Weighted cluster bounds for the Kondo–Heisenberg model on the diamond chain at n = 1

Spin-½ electrons move on an infinite one-dimensional lattice with sites A, B and C in each cell. Each site i also has a localized spin ½, labelled i′. Each cell's bonds, with the far end's cell offset in brackets, are A–B, A–C, B–A(1), C–A(1). Coordination numbers are 4 for A, and 2 for B and C.

  H = Σ_bonds [−t T_ij + J′ S_i′·S_j′] + Σ_sites J_K S_i·S_i′,

with T_ij = Σ_σ (c†_iσ c_jσ + h.c.) and S_i the spin at i. Here t = 1, J′ = 1 and J_K = 2. There is n = 1 electron per site, and e is the ground-state energy per site. How well do clusters of 2 to 5 sites bound e from below?

Bounds are rounded outwards (lower ones down, upper ones up), and levels are rounded down unless marked “about”. Unless stated otherwise, gaps and percentages come from the printed numbers.

Single bonds. Sharing each site's terms equally among its bonds writes H as a sum of two-site operators h.
  4 per cell (1 = A, 2 = B): h = −T_12 + (S_1′·S_2′ + S_2·S_2′) + 0.5 S_1·S_1′. With N = 0 to 4 electrons the lowest levels are −0.75, −1.8143, −2.8421, −1.8143 and −0.75.
The minima add, so e ≥ 4 × (−2.8421)/3 ≥ −3.7895.

Upper bounds come from trial states. Uncorrelated sites, filled at random so as to minimize just the on-site terms, have energy −1.5. A Fermi sea among frozen local spins (hardly any net spin) gives e ≤ −1.7681. Matrix-product states of bond dimension 16, 40 and 100 give e ≤ −2.1466, −2.1907 and −2.2044. A gap is the distance from a lower bound to −2.2044, relative to the energy −1.5 + 2.2044 = 0.7044 gained over the uncorrelated sites.

Anderson's clusters. Averaging a ground state over the lattice's symmetries keeps its energy and gives equivalent terms equal means. The equivalent sites are B ~ C. So if a cluster operator h has the same total coefficient, for each type of term, as one cell of H, then 3e = ⟨h⟩, which is at least the lowest level λ of h over all sectors of particle number and Sᶻ. Particle–hole symmetry makes a chemical potential unnecessary. A cluster's means refer to the lowest state of h, or to a mixture if there are several. The table gives the lower bound on e when each total is shared equally, and when the shares are optimized. Sites are named by position, so B1 is site B of cell 1.
row | sites | shape | bonds | largest sector | equal weights | optimized | gap | seconds
(a) | A0 B0 C0 | path | 2 | 56 | −3.0130 | −3.0130 | 115% | <0.1
(b) | A0 B0 A1 | path | 2 | 56 | −2.8618 | −2.8618 | 93% | <0.1
(c) | A0 B0 C0 A1 | 4-ring | 4 | 346 | −2.4599 | −2.4599 | 36% | <0.1
(d) | A0 B0 C0 A1 B1 | 4-ring, one dangling site | 5 | 2252 | −2.4876 | −2.3903 | 26% | 2
With equal weights (d) loses to some smaller cluster.

Number the sites as listed, from 1. Row (d) has bonds 12 13 24 34 45. In its certificate, h is the sum over rows of the coefficient times the average of the operators.
operators | equal share | mean at equal shares (uncertified) | optimized coefficient, rounded
T_ij, total −4:
  T_12, T_13 | 2/5 | 1.03 | −1.73
  T_24, T_34 | 2/5 | 0.74 | −2.09
  T_45 | 1/5 | 1.29 | −0.18
S_i·S_i′ on A, total 2:
  S_1·S_1′ | 1/2 | −0.31 | 0.46
  S_4·S_4′ | 1/2 | −0.25 | 1.54
S_i·S_i′ on B and C, total 4:
  S_2·S_2′, S_3·S_3′ | 2/3 | −0.41 | 4.08
  S_5·S_5′ | 1/3 | −0.42 | −0.08
S_i′·S_j′, total 4:
  S_1′·S_2′, S_1′·S_3′ | 2/5 | −0.38 | 1.25
  S_2′·S_4′, S_3′·S_4′ | 2/5 | −0.28 | 2.23
  S_4′·S_5′ | 1/5 | −0.43 | 0.52
With 0, 1, 2, … electrons the lowest levels are about −1.79, −4.09, −5.95, −6.84, −7.168, −7.172, −7.168, −6.84, −5.95, −4.09, −1.79. The proved minimum gives e ≥ −7.1724/3 = −2.3908. A separate certificate, not shown, has less rounded coefficients, and its own minimum over all particle numbers gives −2.3903. Equal weights let ⟨T_45⟩ exceed ⟨T_24⟩ by 0.55, and the optimum brings both to about 0.90.

Reweighting (d) gains 0.0973, or 34% of its gap at equal weights. By the unrounded bounds of separate runs, reweighting only S_i·S_i′ with S_i′·S_j′ gives 26% of that gain and only T_ij gives 24%.

The gap 0.1859 of (d) splits among the terms of H by the difference of their uncertified means:
term | coefficient per site | mean in the bound | in the best trial state | part of the gap
T_ij | −4/3 | 0.8996 | 0.7450 | 0.206
S_i·S_i′ on A | 2/3 | −0.2971 | −0.3112 | −0.009
S_i·S_i′ on B and C | 4/3 | −0.4185 | −0.5000 | −0.109
S_i′·S_j′ | 4/3 | −0.3260 | −0.2527 | 0.098

Result: −2.3903 ≤ e ≤ −2.2044, a gap of 26%. The lower bound comes from the separate certificate for row (d). The best mean-field energy found, −1.7681, is too high by 0.4363 to 0.6222.